Sturmian bounds for H₇⁶⁺ as a piece of the simple cubic lattice

Nuclei 1–7, each of charge 1, are fixed at (0,0,1), (0,1,0), (0,1,1), (1,0,0), (1,0,1), (1,1,1) and (1,1,2), in units of 2.5. An electron in ℝ³, at distances r₁, …, r₇ from them, has H = −½Δ − 1/r₁ − … − 1/r₇ in atomic units. We enclose its ground energy E.

Bounds are rounded outwards (lower ones down, upper ones up), and the ratios Mv/v up for E's lower bound and down for its upper one. Gaps and percentages of −E come from the printed bounds.

The point group Cs makes the sites within {2,4} and {3,5} equivalent. The table gives the distances Rᵢⱼ, the potential of the other charges Zⱼ, and ⟨H⟩ (rounded up) in each nucleus's own 1s orbital. Distances, overlaps and matrices are shown rounded, but used unrounded.
site | to 1 | to 2 | to 3 | to 4 | to 5 | to 6 | to 7 | Σ Zⱼ/Rᵢⱼ | 1s energy
1 | 0 | 3.54 | 2.5 | 3.54 | 2.5 | 3.54 | 4.33 | 1.88 | −2.35
2 | 3.54 | 0 | 2.5 | 3.54 | 4.33 | 3.54 | 5.59 | 1.66 | −2.14
3 | 2.5 | 2.5 | 0 | 4.33 | 3.54 | 2.5 | 3.54 | 2.00 | −2.46
6 | 3.54 | 3.54 | 2.5 | 3.54 | 2.5 | 0 | 2.5 | 2.05 | −2.51
7 | 4.33 | 5.59 | 3.54 | 5.59 | 3.54 | 2.5 | 0 | 1.55 | −2.04
Site 6 gives E ≤ −2.51, and merging all 7 units of charge gives E ≥ −24.5.

In the inner product of −½Δ + k²/2, k/rᵢ = Σₙ Pᵢₙ/n, where Pᵢₙ projects on the n² Sturmians of shell n about site i (hydrogen orbitals, all with exponent k). So H ≥ −k²/2 exactly when K = Σ ZᵢPᵢₙ/n is at most k (Birman–Schwinger). Past shell N, replacing 1/n by 1/(N+1) raises K and gives a lower bound on E, while replacing it by 0 gives an upper bound. As Σₙ Pᵢₙ = 1, either leaves a finite matrix.

For N = 1, K ≤ 3.5 + ½Σ ZᵢPᵢ₁, and that sum's nonzero eigenvalues are those of Mᵢⱼ = S(Rᵢⱼ)Zⱼ, with the overlap S(R) = (1+kR)e^(−kR). For a positive v, the top one lies between the least and greatest (Mv)ᵢ/vᵢ (Collatz–Wielandt). At k = 4.1, S(2.5) = 0.00040 and the rest are under 0.0005. With v = 1 the greatest ratio is 1.002. So K ≤ 3.5 + 1.002/2 ≤ 4.1, and E ≥ −8.405.
For the upper bound, K ≥ Σ ZᵢPᵢ₁. At k = 1.4, S(2.5) = 0.136, S(3.54) = 0.042, S(4.33) = 0.016 and S(5.59) = 0.0035. Here are M, with its columns summed over equivalent sites, and a v:
M | 1 | 2,4 | 3,5 | 6 | 7 | v | Mv/v
1 | 1 | 0.084 | 0.272 | 0.042 | 0.016 | 6 | 1.433
2 | 0.042 | 1.042 | 0.152 | 0.042 | 0.004 | 4 | 1.449
3 | 0.136 | 0.152 | 1.042 | 0.136 | 0.042 | 7 | 1.405
6 | 0.042 | 0.084 | 0.272 | 1 | 0.136 | 7 | 1.433
7 | 0.016 | 0.007 | 0.084 | 0.136 | 1 | 4 | 1.417
So K reaches 1.405 ≥ 1.4, and E ≤ −0.98.

More shells, with k tuned, give these bounds in interval arithmetic. Only functions invariant under Cs are needed, as the ground state is positive.
N | functions | tail 7/(N+1) | lower | upper | gap/(−E) | time
1 | 5 | 7/2 | −8.01 | −0.99 | 252% | 20 ms
2 | 22 | 7/3 | −4.53 | −1.48 | 109% | 20 ms
3 | 58 | 7/4 | −3.29 | −2.01 | 46% | 20 ms
4 | 120 | 7/5 | −2.93 | −2.41 | 19% | 30 ms
6 | 350 | 1 | −2.816 | −2.748 | 2.4% | 80 ms
8 | 768 | 7/9 | −2.801 | −2.776 | 0.90% | 0.4 s
11 | 1870 | 7/12 | −2.7951 | −2.7862 | 0.32% | 3.8 s
From N = 6 to 11 the gap falls like N^−3.4. The upper bound passes site 6's −2.51 by N = 6. An uncertified Ritz calculation in 337 Gaussians gives −2.7918.

A cut only misprices the weight beyond it. Here, uncertified, are the N = 11 trial state's weights ⟨Pᵢₙ⟩ in percent, the Gaussians' ⟨1/rᵢ⟩ = −∂E/∂Zᵢ, and the same derivative of the N = 2 lower bound.
site | n=1 | 2 | 3 | 4 | 5 | 6 | 7 | n>7 | ⟨1/rᵢ⟩ | at N=2
1 | 7.5 | 15.7 | 27.1 | 28.7 | 14.5 | 2.8 | 1.2 | 2.5 | 0.486 | 1.31
2 | 1.4 | 4.9 | 14.9 | 28.4 | 28.7 | 14.0 | 3.5 | 4.2 | 0.341 | 1.07
3 | 12.8 | 20.8 | 26.9 | 23.4 | 10.9 | 2.3 | 1.0 | 1.9 | 0.565 | 1.43
6 | 17.6 | 24.8 | 27.2 | 20.0 | 7.4 | 1.0 | 0.6 | 1.4 | 0.634 | 1.47
7 | 0.8 | 3.6 | 13.0 | 27.9 | 30.7 | 16.1 | 4.2 | 3.7 | 0.325 | 1.08
So ⟨−½Δ⟩ ≈ −2.792 + 0.486 + 2×0.341 + 2×0.565 + 0.634 + 0.325 ≈ 0.47. Cutting only some sites from 8 shells to 2 drops the lower bound from −2.801 to −3.178 for {2,4} (14% of −E), −2.978 for {7} (6.4%), −2.966 for {3,5} (5.9%), −2.908 for {1} (3.8%) and −2.867 for {6} (2.4%).

Taking one nucleus away, with the others fixed, releases its repulsion less the rise in E:
removed | N | new E | repulsion lost | net energy released
1 | 9 | [−2.398, −2.381] | [1.8794, 1.8795] | [1.465, 1.492]
2 | 9 | [−2.486, −2.471] | [1.6583, 1.6584] | [1.334, 1.359]
3 | 7 | [−2.380, −2.343] | [1.9966, 1.9967] | [1.544, 1.591]
6 | 9 | [−2.331, −2.312] | [2.0485, 2.0486] | [1.565, 1.594]
7 | 12 | [−2.4924, −2.4866] | [1.5543, 1.5544] | [1.245, 1.261]
These bounds don't decide whether losing 3 or 6 releases most.